A bulk donor with Weyl spin–orbit coupling, in a Zeeman field

In effective atomic units, H = ½p² + 0.4σ·p − 0.2σ_z − 1/r, with Pauli matrices σ. Enclose E, the second level with J_z = L_z + σ_z/2 = 1/2, in the 3D continuum.

Bounds are rounded outwards (lower ones down, upper ones up). Gaps and percentages come from the printed numbers.

Without the attraction, H₀ has the lowest band ½p² − √((0.4p_x)² + (0.4p_y)² + (0.4p_z − 0.2)²). At its minimum the spin lies along the field, and the energy is E₀ = −0.4²/2 − 0.2 = −0.28.

Giving 0.275p² to the attraction puts its second level in this sector, n = 2, at −0.125/0.55. Then the band of H₀ − 0.275p² starts at −0.4²/0.9 − 0.2 = −17/45. Together, E ≥ −0.6051.

To prove E ≥ ε, show that H − ε has at most one negative eigenvalue. For a share t of the kinetic energy, write H − ε = [t(p² + λ²)/2 − 1/r] + W. The bracket is diagonal in the Sturmians, which are Coulomb functions with the common exponent λ and ⟨1/r⟩ = 1, here times i^ℓ. Its entries are tλn − 1, with n = radial nodes + ℓ + 1, so only the first few are negative. If W ≥ 0, then W ≥ WP(PWP)⁻¹PW for any projector P (Aronszajn), and with P on a few Sturmians that leaves a finite matrix.

Now P takes all Sturmians with n ≤ N. The upper bound is Rayleigh–Ritz's in the same shells, with its own λ, and both are checked in interval arithmetic.
N | functions | λ | t | lower | upper | gap/binding | seconds, given λ
2 | 4 | 0.85 | 0.48 | −0.528 | −0.32 | 1.3 | 0.009
3 | 9 | 0.85 | 0.375 | −0.464 | −0.416 | 0.29 | 0.01
5 | 25 | 0.85 | 0.339 | −0.44395 | −0.44236 | 0.0097 | 0.01
7 | 49 | 0.85 | 0.338 | −0.443204 | −0.443161 | 2.6e-4 | 0.02
10 | 100 | 0.6 | 0.48 | −0.44318599 | −0.44318586 | 8.0e-7 | 0.02
The binding energy obeys 0.16318586 ≤ E₀ − E ≤ 0.16318599, and relative gaps use its lower end. The earlier lower bound falls short of the best upper one by 99.2% (shared kinetic energy).

Keeping only the lowest angular momenta, at N = 7 and the same λ, with t searched afresh:
max ℓ | its weight in ψ at N = 10 (uncertified) | lower | upper
0 | 0.0665 | −0.61 | −0.32
1 | 0.4811 | −0.502 | −0.421
2 | 0.3666 | −0.462 | −0.432
3 | 0.0762 | −0.4457 | −0.4413
4 | 0.0088 | −0.44337 | −0.44298

The best Ritz function's moments (uncertified) are ⟨1/r⟩ ≈ 0.307, ⟨r⟩ ≈ 4.42, ⟨σ·p⟩ ≈ −0.580 and ⟨σ_z⟩ ≈ 0.869.

Other levels, bounded the same way:
sector | level | lower | upper | level − E ≥ | ≤
J_z = −1/2 | 1 | −0.59967 | −0.59964 | −0.15649 | −0.15645
J_z = 3/2 | 1 | −0.45499 | −0.45498 | −0.01181 | −0.01179
J_z = −3/2 | 1 | −0.37673 | −0.37672 | 0.06645 | 0.06647
J_z = 1/2 | 1 | −0.85887 | −0.85886 | −0.41569 | −0.41567

Varying the Zeeman field:
Zeeman field | E₀ | binding at least | at most
0 | −0.08 | 0.23822 | 0.23823
0.1 | −0.18 | 0.18339 | 0.18340
0.2 | −0.28 | 0.16318 | 0.16319
0.4 | −0.48 | 0.14794 | 0.14795
0.8 | −0.88 | 0.13809 | 0.13810